Two-electron density-matrix bounds for triplet o-xylylene (C₈H₈), (10e, 10o)

The model geometry, chosen for the triplet, is planar C2v, with these bond lengths in Å: C1–C2, C7–C8 1.39; C2–C3, C6–C7 1.40; C2–C7 1.45; C3–C4, C5–C6 1.40; C4–C5 1.38; C1–H1, C8–H7 1.08; C1–H2, C8–H8 1.07; C3–H3, C6–H6 1.08; C4–H4, C5–H5 1.08. Angles: C3–C2–C1 120°, C7–C2–C1 123°, H1–C1–C2 120°, H2–C1–C2 123°, H3–C3–C2 118°, H4–C4–C3 120°. Dihedral: C3–C2–C1–H1 0°. H is the Coulomb Hamiltonian of 10 electrons in the 10 natural orbitals of a ³B₂ CASSCF/6-31G solution, with 23 inner orbitals (12 a₁, 11 b₂) kept full. This finite model is defined by its integrals in double precision, and its lower bounds say nothing about the continuum.

Orbitals (C2v labels; main atomic weights):
1 (a₁): σ(C4–C5); C4/C5 2p 76%, C4/C5 2s 21%
2 (b₁): π(C–C); C4/C5 2p 33%, C2/C7 2p 32%, C3/C6 2p 30%
3 (b₁): π(C4–C5, C2–C7); C4/C5 2p 50%, C2/C7 2p 36%
4 (a₂): π(C–C); C3/C6 2p 49%, C2/C7 2p 27%
5 (a₂): nonbonding π; C1/C8 2p 65%, C3/C6 2p 22%
6 (b₁): nonbonding π; C1/C8 2p 66%, C3/C6 2p 20%
7 (b₁): π*(C–C); C3/C6 2p 49%, C2/C7 2p 28%
8 (a₂): π*(C4–C5, C2–C7); C4/C5 2p 52%, C2/C7 2p 34%
9 (a₂): π*(C–C); C2/C7 2p 34%, C4/C5 2p 30%, C3/C6 2p 29%
10 (b₂): σ*(C4–C5); C4/C5 2p 56%, C4/C5 2s 42%

The determinant Φ with occupations |2222110000⟩ and unpaired spins up lies at −307.3951 hartree. E is H's lowest triplet eigenvalue, in millihartree (mEh) from there, and −E will be called the correlation energy. How closely does each positivity condition bound E, and what does it forbid?

Energy bounds are rounded outwards (lower ones down, upper ones up). The gaps and percentages that follow come from the printed numbers, and are rounded down where marked ≥.

⟨H⟩ is linear in the one- and two-electron density matrices (the moments), so its minimum under conditions that every state obeys is a lower bound, here certified in interval arithmetic. The minimizing moments are called the optimum. With annihilators a, occupations n = a†a and their total N, ⟨B†B⟩ ≥ 0 for any linear combination B of monomials aa (D), a†a† (Q) or a†a (G). For aaa (T1) or a†aa (T2), the three-electron terms cancel in ⟨B†B + BB†⟩ ≥ 0. With S_z = S = 1, the sum rules are ⟨X(N↑ − 6)⟩ = ⟨X(N↓ − 4)⟩ = ⟨XS₊⟩ = 0 for X = 1 or a†a. They fix 15 ↑↑, 24 ↑↓ and 6 ↓↓ electron pairs, and 6, 24 and 15 hole pairs. The 2,112 distinct moments fill blocks of these sizes.
operators | A₁ | A₂ | B₁ | B₂
D, Q, ΔS_z = 0 | 34 | 16 | 16 | 34
D, Q, ΔS_z = ±1 | 12 | 8 | 8 | 17
G, ΔS_z = 0 | 68 | 32 | 32 | 68
G, ΔS_z = ±1 | 34 | 16 | 16 | 34
T1, ΔS_z = ±1/2 | 93 | 132 | 132 | 93
T1, ΔS_z = ±3/2 | 28 | 32 | 32 | 28
T2, ΔS_z = ±1/2 | 289 | 436 | 436 | 289
T2, ΔS_z = ±3/2 | 93 | 132 | 132 | 93

H couples Φ by V = 53 mEh to a function with occupations |2221201000⟩ that lies Δ = 335 above it, so those two alone reach about Δ/2 − √(V² + Δ²/4) = −8.2. Full CI (7,508 ³B₂ functions) gives a state Ψ with the leading weights |2222110000⟩ 0.810, |2221201000⟩ 0.029, |2212200100⟩ 0.014, |2211111100⟩ 0.013, |2221021000⟩ 0.011, |2220112000⟩ 0.0088 and occupations 1.982, 1.949, 1.900, 1.879, 1.034, 0.969, 0.123, 0.099, 0.046, 0.018. Ψ proves E ≤ −127.789 and is numerically exact, so a lower bound's gap to that is its own slack. Among cheaper upper bounds, CISD (261 functions) gives −114.1, CISDT (1,353 functions) gives −119.0 and CISDTQ (3,729 functions) gives −127.33, with excitations counted by orbital occupations.

In the ladder, Pauli caps each spin orbital at one electron. An eigenvalue is the least value of a condition's mean square over B with coefficients of norm 1, and the last column has those below −10⁻⁵ of the next two conditions, at each optimum.
conditions | E ≥ | gap | gap over −E | seconds | eigenvalues
D | −6450 | 6322.211 | 4947% | 5.5 | Q −4.0, G −21
D+Pauli | −4277 | 4149.211 | 3247% | 5.7 | Q −1.0, G −7.5
DQ | −1534 | 1406.211 | 1100% | 5.5 | G −3.2, T1 −0.40
DG | −152.9 | 25.111 | 20% | 7.8 | Q −0.037, T1 −0.037
DQG | −148.1 | 20.311 | 16% | 8.6 | T1 −0.017, T2 −0.026
DQG+T1 | −135.58 | 7.791 | 6.1% | 16 | T2 −0.0062
DQG+T2 | −128.885 | 1.096 | 0.86% | 125 | T1 −0.00013
DQG+T1+T2 | −128.875 | 1.086 | 0.85% | 144 | –

D alone lets orbital 1 [σ(C4–C5)] hold 4.98 electrons, and Pauli closes 34% of the D gap.

The D+Pauli optimum violates Q, for example on orbital 1 [σ(C4–C5)]. For B = a†₁↑a†₁↓, B†B = (1−n₁↑)(1−n₁↓) = 1 − n₁↑ − n₁↓ + n₁↑n₁↓ has the mean 0.004 in Ψ, but −1.000 in that optimum. In all, Q closes 66% of the D+Pauli gap. Imposing this inequality alone gives E ≥ −3792, or 18% of the gain from Q.

The DQ optimum violates G, for example on orbitals 1 [σ(C4–C5)] and 5 [nonbonding π]. For B = a†₅↑a₁↓, B†B = n₁↓(1−n₅↑) = n₁↓ − n₁↓n₅↑ has the mean 0.035 in Ψ, but −1.218 in that optimum. In all, G closes 99% of the DQ gap. Imposing this inequality alone gains next to nothing. All of G on these 2 orbitals gains next to nothing.

The DG optimum violates Q, for example on orbitals 3 [π(C4–C5, C2–C7)], 4 [π(C–C)], 7 [π*(C–C)] and 8 [π*(C4–C5, C2–C7)]. Take B₁ = a†₃↑a†₈↑ and B₂ = a†₄↑a†₇↑.
rounded mean of | Ψ | DG
B₁†B₁ = (1−n₃↑)(1−n₈↑) = 1 − n₃↑ − n₈↑ + n₃↑n₈↑ | 0.017 | 0.008
B₂†B₂ = (1−n₄↑)(1−n₇↑) = 1 − n₄↑ − n₇↑ + n₄↑n₇↑ | 0.013 | 0.007
B₁†B₂ = a₈↑a₃↑a†₄↑a†₇↑ = a†₄↑a†₇↑a₈↑a₃↑ | 0.007 | 0.014
In the last column the cross term's size exceeds the Cauchy–Schwarz limit √(0.008×0.007) = 0.007. For B = B₁ − B₂, ⟨B†B⟩ = 0.008 + 0.007 − 2×0.014 = −0.013, against 0.016 in Ψ. In all, Q closes 19% of the DG gap. Imposing this 2×2 block alone gains next to nothing. All of Q on these 4 orbitals gives E ≥ −152.7, or 4.2% of the gain from Q.

The DQG optimum violates T1, for example on orbitals 1 [σ(C4–C5)], 3 [π(C4–C5, C2–C7)] and 10 [σ*(C4–C5)]. For B = a₁₀↓a₃↓a₁↓ (braces are anticommutators), {B†, B} = n₁↓n₃↓n₁₀↓ + (1−n₁↓)(1−n₃↓)(1−n₁₀↓) = 1 − n₁↓ − n₃↓ − n₁₀↓ + n₁↓n₃↓ + n₁↓n₁₀↓ + n₃↓n₁₀↓ has the rounded mean 0.000 in Ψ, but −0.003 in that optimum. In all, T1 closes 62% of the DQG gap. Imposing this inequality alone gains next to nothing. All of T1 on these 3 orbitals gives E ≥ −147.9, or 1.6% of the gain from T1.

The DQG optimum violates T2, for example on orbitals 1 [σ(C4–C5)], 8 [π*(C4–C5, C2–C7)] and 10 [σ*(C4–C5)]. For B = a†₈↑a₁₀↓a₁↓, {B†, B} = n₁↓(1−n₈↑)n₁₀↓ + (1−n₁↓)n₈↑(1−n₁₀↓) = n₈↑ − n₁↓n₈↑ + n₁↓n₁₀↓ − n₈↑n₁₀↓ has the rounded mean 0.000 in Ψ, but −0.002 in that optimum. In all, T2 closes 95% of the DQG gap. Imposing this inequality alone gains next to nothing. All of T2 on these 3 orbitals gives E ≥ −147.9, or 1.0% of the gain from T2.

The DQG+T1 optimum violates T2, for example on orbitals 1 [σ(C4–C5)], 8 [π*(C4–C5, C2–C7)], 9 [π*(C–C)] and 10 [σ*(C4–C5)]. Take B₁ = a†₈↓a₁₀↓a₁↓ and B₂ = a†₉↓a₁₀↓a₁↓.
rounded mean of | Ψ | DQG+T1
{B₁†, B₁} = n₁↓(1−n₈↓)n₁₀↓ + (1−n₁↓)n₈↓(1−n₁₀↓) = n₈↓ − n₁↓n₈↓ + n₁↓n₁₀↓ − n₈↓n₁₀↓ | 0.0009 | 0.0005
{B₂†, B₂} = n₁↓(1−n₉↓)n₁₀↓ + (1−n₁↓)n₉↓(1−n₁₀↓) | 0.0008 | 0.0003
{B₁†, B₂} = −[n₁↓n₁₀↓ − (1−n₁↓)(1−n₁₀↓)]a†₉↓a₈↓ = (1 − n₁↓ − n₁₀↓)a†₉↓a₈↓ | −0.0002 | −0.0012
In the last column the cross term's size exceeds the Cauchy–Schwarz limit √(0.0005×0.0003) = 0.0004. For B = B₁ + B₂, ⟨B†B + BB†⟩ = 0.0005 + 0.0003 − 2×0.0012 = −0.0016, against 0.0013 in Ψ. In all, T2 closes 86% of the DQG+T1 gap. Imposing this 2×2 block alone gains next to nothing. All of T2 on these 4 orbitals gives E ≥ −135.54, or 0.6% of the gain from T2.

The optima's moments, here and above, are uncertified. In this selection, n with no arrow counts both spins, and S is an orbital's spin.
rounded mean of | Ψ | DQG+T1+T2 | DQG+T1 | DQG | DQ
n₁ | 1.982 | 1.982 | 1.979 | 1.979 | 1.000
n₂ | 1.949 | 1.949 | 1.949 | 1.943 | 1.000
n₃ | 1.900 | 1.898 | 1.889 | 1.888 | 1.000
n₄ | 1.879 | 1.876 | 1.865 | 1.859 | 1.000
n₅ | 1.034 | 1.035 | 1.041 | 1.037 | 1.000
n₆ | 0.969 | 0.968 | 0.966 | 0.967 | 1.000
n₇ | 0.123 | 0.126 | 0.137 | 0.143 | 1.000
n₈ | 0.099 | 0.101 | 0.110 | 0.112 | 1.000
n₉ | 0.046 | 0.047 | 0.045 | 0.052 | 1.000
n₁₀ | 0.018 | 0.018 | 0.019 | 0.021 | 1.000
a†₇↑a†₇↓a₄↓a₄↑ | −0.094 | −0.095 | −0.091 | −0.087 | −0.117
a†₈↑a†₈↓a₃↓a₃↑ | −0.091 | −0.091 | −0.090 | −0.087 | −0.466
a†₁₀↑a†₁₀↓a₁↓a₁↑ | −0.065 | −0.066 | −0.067 | −0.071 | 0.000
S₅·S₆ | 0.225 | 0.224 | 0.222 | 0.222 | 0.062
S₄·S₇ | 0.015 | 0.015 | 0.017 | 0.017 | 0.746

So −128.875 ≤ E ≤ −127.789. CISD provably holds at least 114.1/148.1 ≥ 77.0% of the correlation energy by DQG, and 114.1/128.875 ≥ 88.5% by DQG+T1+T2.